The equation of state of the Hubbard model on the zigzag ladder

Spin-½ electrons move on an infinite one-dimensional lattice. The bonds are of two types:
  α (first neighbours): j–(j+1), with t = 1
  β (second neighbours): j–(j+2), with t = −0.5
Each site has four bonds.

  H = −Σ_bonds t T_ij + Σ_sites U d_i,

with T_ij = Σ_σ (c†_iσ c_jσ + h.c.), n_i = n_i↑ + n_i↓ and d_i = n_i↑ n_i↓. Here U = 10. Let e(n) be the ground-state energy per site at n electrons per site. What do bounds on it prove about the chemical potential, the charge gap at n = 1 and phase separation?

Bounds are rounded outwards (lower ones down, upper ones up), and a tiny safety margin can shift even round values. Percentages come from the printed numbers.

Lower bounds come from Anderson's argument. In a symmetry-averaged state equivalent terms have equal means, so one cell of H − μ Σ n_i has the same mean as any cluster operator h with the same total coefficient for each type of term. That mean is at least the lowest level of h over all particle numbers. The coefficients are optimized on the sites 0 1 2 3, and then on 0 1 2 3 4 5 6 7, there with T_ij and S_i·S_j allowed on further pairs (S_i the spin at i), in 10 s a point. Upper bounds are from matrix-product states of bond dimension up to 56. The gap between the two is given relative to the energy that the upper bound gains over uncorrelated sites, filled at random so as to minimize just the on-site terms.

At n = 1, with sites numbered from 1 as listed, the coefficients on four sites, at μ = 3.94, round to
  h = −0.5(T_12 + T_34)/2 − 0.5 T_23 + 0.5(T_13 + T_24)/2 + 0.36(d_1 + d_4)/2 + 9.64(d_2 + d_3)/2 − 0.03(n_1 + n_4)/2 − 3.91(n_2 + n_3)/2.
With 0, 1, 2, … electrons the lowest levels are about 0.00, −2.46, −4.17, −4.237, −4.243, −4.11, −3.95, −1.32, 2.12. The proved minimum gives e ≥ −4.2427 + 3.94 = −0.3027.

The table's other lower bounds, including all those on 8 sites, come from separate certificates that are not shown. Unless stated otherwise, what follows uses the better lower bound in each row. Each certificate holds at every density, as a line of slope μ below e(n).
n | lower bound, 4 sites | lower bound, 8 sites | upper bound | uncorrelated sites | gap | the better bound's line
1/3 | −0.5001 | −0.4713 | −0.4593 | 0 | 2.6% | −0.0763 − 1.185n
1/2 | −0.7111 | −0.6533 | −0.6366 | 0 | 2.6% | −0.1533 − n
2/3 | −0.8024 | −0.7135 | −0.6891 | 0 | 3.5% | −1.0155 + 0.453n
1 | −0.3027 | −0.2780 | −0.2730 | 0 | 1.8% | −4.762 + 4.484n
4/3 | 2.2706 | 2.3967 | 2.4403 | 3.3333 | 4.9% | −9.7033 + 9.075n
3/2 | 3.7974 | 3.9988 | 4.0528 | 5.0000 | 5.7% | −11.6177 + 10.411n
5/3 | 5.7620 | 5.8325 | 5.8652 | 6.6667 | 4.1% | −13.3725 + 11.523n
Exactly, e(0) = 0 and e(2) = 10.

Since e is convex, its slopes on either side of n lie between those of any chords to a lower and a higher density. The best chords give:
  n = 1/3: μ ≥ (−0.4713 − 0)/(1/3) ≥ −1.42 and μ ≤ (−0.6366 + 0.4713)/(1/6) ≤ −0.99
  n = 1/2: μ ≥ (−0.6533 + 0.4593)/(1/6) ≥ −1.17 and μ ≤ (−0.6891 + 0.6533)/(1/6) ≤ −0.21
  n = 2/3: μ ≥ (−0.7135 + 0.6366)/(1/6) ≥ −0.47 and μ ≤ (−0.2730 + 0.7135)/(1/3) ≤ 1.33
  n = 1: μ ≥ (−0.2780 + 0.6891)/(1/3) ≥ 1.23 and μ ≤ (2.4403 + 0.2780)/(1/3) ≤ 8.16
  n = 4/3: μ ≥ (2.3967 + 0.2730)/(1/3) ≥ 8.00 and μ ≤ (4.0528 − 2.3967)/(1/6) ≤ 9.94
  n = 3/2: μ ≥ (3.9988 − 2.4403)/(1/6) ≥ 9.35 and μ ≤ (5.8652 − 3.9988)/(1/6) ≤ 11.20
  n = 5/3: μ ≥ (5.8325 − 4.0528)/(1/6) ≥ 10.67 and μ ≤ (10 − 5.8325)/(1/3) ≤ 12.51
The charge gap at n = 1, the jump of the slope, is at most 8.16 − 1.23 = 6.93. Chords cannot show that it is positive.

If two densities coexist, e is linear between them. That rules out these pairs, and any that enclose them:
  0 and 1/2: mixed with weights 1/3 and 2/3, they have energy at least −0.4356, but e(1/3) ≤ −0.4593;
  1/3 and 2/3: mixed with weights 1/2 and 1/2, they have energy at least −0.5924, but e(1/2) ≤ −0.6366;
  1/2 and 1: mixed with weights 2/3 and 1/3, they have energy at least −0.5282, but e(2/3) ≤ −0.6891;
  2/3 and 4/3: mixed with weights 1/2 and 1/2, they have energy at least 0.8416, but e(1) ≤ −0.2730;
  1 and 3/2: mixed with weights 1/3 and 2/3, they have energy at least 2.5732, but e(4/3) ≤ 2.4403;
  4/3 and 5/3: mixed with weights 1/2 and 1/2, they have energy at least 4.1146, but e(3/2) ≤ 4.0528;
  3/2 and 2: mixed with weights 2/3 and 1/3, they have energy at least 5.9992, but e(5/3) ≤ 5.8652.

At a given μ the density minimizes e − μn. A line a + sn and a trial value Φ of e − μn then require a + (s − μ)n ≤ Φ.
  At μ = 1.5 the state with n = 1 reaches −1.7730, so n ≥ (−1.7730 + 1.0155)/(0.453 − 1.5) ≥ 0.72 and n ≤ (−1.7730 + 4.7620)/(4.484 − 1.5) ≤ 1.01.
  At μ = 4 the state with n = 1 reaches −4.2730, so n ≥ (−4.2730 + 1.0155)/(0.453 − 4) ≥ 0.91 and n ≤ (−4.2730 + 4.7620)/(4.484 − 4) ≤ 1.02.
  At μ = 6.5 the state with n = 1 reaches −6.7730, so n ≥ (−6.7730 + 4.7620)/(4.484 − 6.5) ≥ 0.99 and n ≤ (−6.7730 + 9.7033)/(9.075 − 6.5) ≤ 1.14.
  At μ = 9 the state with n = 4/3 reaches −9.5597, so n ≥ (−9.5597 + 4.7620)/(4.484 − 9) ≥ 1.06 and n ≤ (−9.5597 + 11.6177)/(10.411 − 9) ≤ 1.46.